Lower bounds from smaller clusters, for charges (−1, +2, +1, −2) of masses (10, 5, 5, 1)

Four point charges move in continuous three-dimensional space, with H = Σ pᵢ²/2mᵢ + Σᵢ<ⱼ qᵢqⱼ/rᵢⱼ and ħ = 1. Particles 1 to 4 have charges −1, +2, +1, −2 and masses 10, 5, 5, 1. E is the bottom of the spectrum, at zero total momentum. Labels such as 12 name groups of particles. Bound E by splitting H.

Bounds are rounded outwards (lower ones down, upper ones up). Gaps, and percentages of them, come from the printed numbers.

If H is split into pieces, E is at least the sum of their ground energies. An attraction −g/r with kinetic energy νk²/2, where the momentum k is conjugate to the separation, has the ground energy −g²/(2ν). An isolated pair has ν = 1/mᵢ + 1/mⱼ:
attracting pairs | g | ν | energy alone
12 | 2 | 0.3 | −20/3
13 | 1 | 0.3 | −5/3
24 | 4 | 1.2 | −20/3
34 | 2 | 1.2 | −5/3

Drop the repulsions (14, 23) and divide each particle's kinetic energy equally among its attractions. Rounded down, the pairs get ν₁₂ = ν₁₃ = 0.15; ν₂₄ = ν₃₄ = 0.6, so E ≥ −½[4/0.15 + 1/0.15 + 16/0.6 + 4/0.6] ≥ −33.334. Better, particle 1 gives all to 12; 2 gives all to 12; 3 gives 0.86 to 13 and 0.14 to 34; 4 gives 0.69 to 24 and 0.31 to 34. Then ν₁₂ = 0.3; ν₁₃ = 0.172; ν₂₄ = 0.69; ν₃₄ = 0.338, and E ≥ −½[4/0.3 + 1/0.172 + 16/0.69 + 4/0.338] ≥ −27.086.

At zero total momentum p₁ can be eliminated, and any combination Σcₙpₙ with cⱼ − cᵢ = 1 (and c₁ = 0) is conjugate to the separation of i and j. A semidefinite program picks
k₁₂ = p₂ + 0.339p₃ + 0.614p₄, ν₁₂ = 0.275
k₁₃ = 0.171p₂ + p₃ + 0.346p₄, ν₁₃ = 0.1943
k₂₄ = −0.127p₂ + 0.115p₃ + 0.873p₄, ν₂₄ = 0.96
k₃₄ = 0.071p₂ − 0.335p₃ + 0.665p₄, ν₃₄ = 0.542
To three decimals, Σνk² is 0.299p₂² + 0.299p₃² + 1.098p₄² + 0.199p₂·p₃ + 0.199p₂·p₄ + 0.2p₃·p₄, and twice the kinetic energy is 0.3p₂² + 0.3p₃² + 1.1p₄² + 0.2p₂·p₃ + 0.2p₂·p₄ + 0.2p₃·p₄. Unrounded, the latter minus the former is positive semidefinite. So E ≥ −½[4/0.275 + 1/0.1943 + 16/0.96 + 4/0.542] ≥ −21.870.

A triple can also keep part of a repulsion. Each takes a positive part of the kinetic form, which fixes its three ν (rounded here, with their shares of the isolated values; the rest of each is spent in triples that lack that pair). Its energy is at least inf (hφ)/φ for its Hamiltonian h and any φ > 0 (Barta). Here log φ is a polynomial of 255 terms in compactified distances, and Bernstein expansions verify the infimum. With optimized shares:
123: potential −0.58/r₁₂ − 0.97/r₁₃ + 0.8/r₂₃, with ν₁₂ = 0.08798 (29%), ν₁₃ = 0.22138 (74%), ν₂₃ = 0.09991 (25%). Its pair 13 alone would have −2.125, and the triple is above −2.1392.
124: potential −1.42/r₁₂ − 2.52/r₂₄ + 1.98/r₁₄, with ν₁₂ = 0.2103 (70%), ν₂₄ = 0.5884 (49%), ν₁₄ = 0.3456 (31%). Its pair 24 alone would have −5.396, and the triple is above −5.4315.
134: potential −0.03/r₁₃ − 0.04/r₃₄ + 0.02/r₁₄, with ν₁₃ = 0.01303 (4.3%), ν₃₄ = 0.01965 (1.6%), ν₁₄ = 0.00117 (0.11%). Its pair 34 alone would have −0.0407, and the triple is above −0.0630.
234: potential −1.48/r₂₄ − 1.96/r₃₄ + 1.2/r₂₃, with ν₂₄ = 0.6046 (50%), ν₃₄ = 0.9230 (77%), ν₂₃ = 0.0646 (16%). Its pair 34 alone would have −2.081, and the triple is above −2.8736.
So E ≥ −2.1392 − 5.4315 − 0.0630 − 2.8736 ≥ −10.508.

From above, 200 correlated Gaussians give E ≤ −9.873, in ball arithmetic. Relative to that energy:
pieces | E ≥ | gap | seconds
pairs, equal shares | −33.334 | 238% | –
pairs, tuned shares | −27.086 | 174% | –
pairs, mixed momenta | −21.870 | 122% | 0.04
triples | −10.508 | 6.4% | 140
Thus −10.508 ≤ E ≤ −9.873, from the row for triples. Triples close 95% of the gap that pairs leave.

The rest is uncertified. The triples' own trial energies add up to −10.446, so up to about 9.8% of their gap comes from bounding them, and the rest from the splitting. With the repulsions dropped, the best triples would give about −21.3. In the Gaussian state the repulsion is 3.84 (14) and 2.86 (23), or 56% of the pairs' gap of 11.997. Each triple's mean in that state exceeds its bound. The last column is the loss, relative to |E|, of the best splitting without that triple and its copies.
triple | mean | excess, over all copies | loss without it
123 | −1.9965 | 0.1427 | 8.4%
124 | −5.1927 | 0.2388 | 39%
134 | −0.0421 | 0.0209 | under 0.5%
234 | −2.6422 | 0.2314 | 24%

The relaxations' optimal ⟨1/r⟩, beside the Gaussian state's:
pairs | coupling | pairs' optimum | triples' optimum | Gaussians
12 | −2 | 7.27 | 5.2 | 6.15
13 | −1 | 5.15 | 2.5 | 1.57
14 | +2 | dropped | 1.5 | 1.92
23 | +2 | dropped | 1.5 | 1.43
24 | −4 | 4.17 | 2.5 | 2.31
34 | −2 | 3.69 | 1.9 | 1.68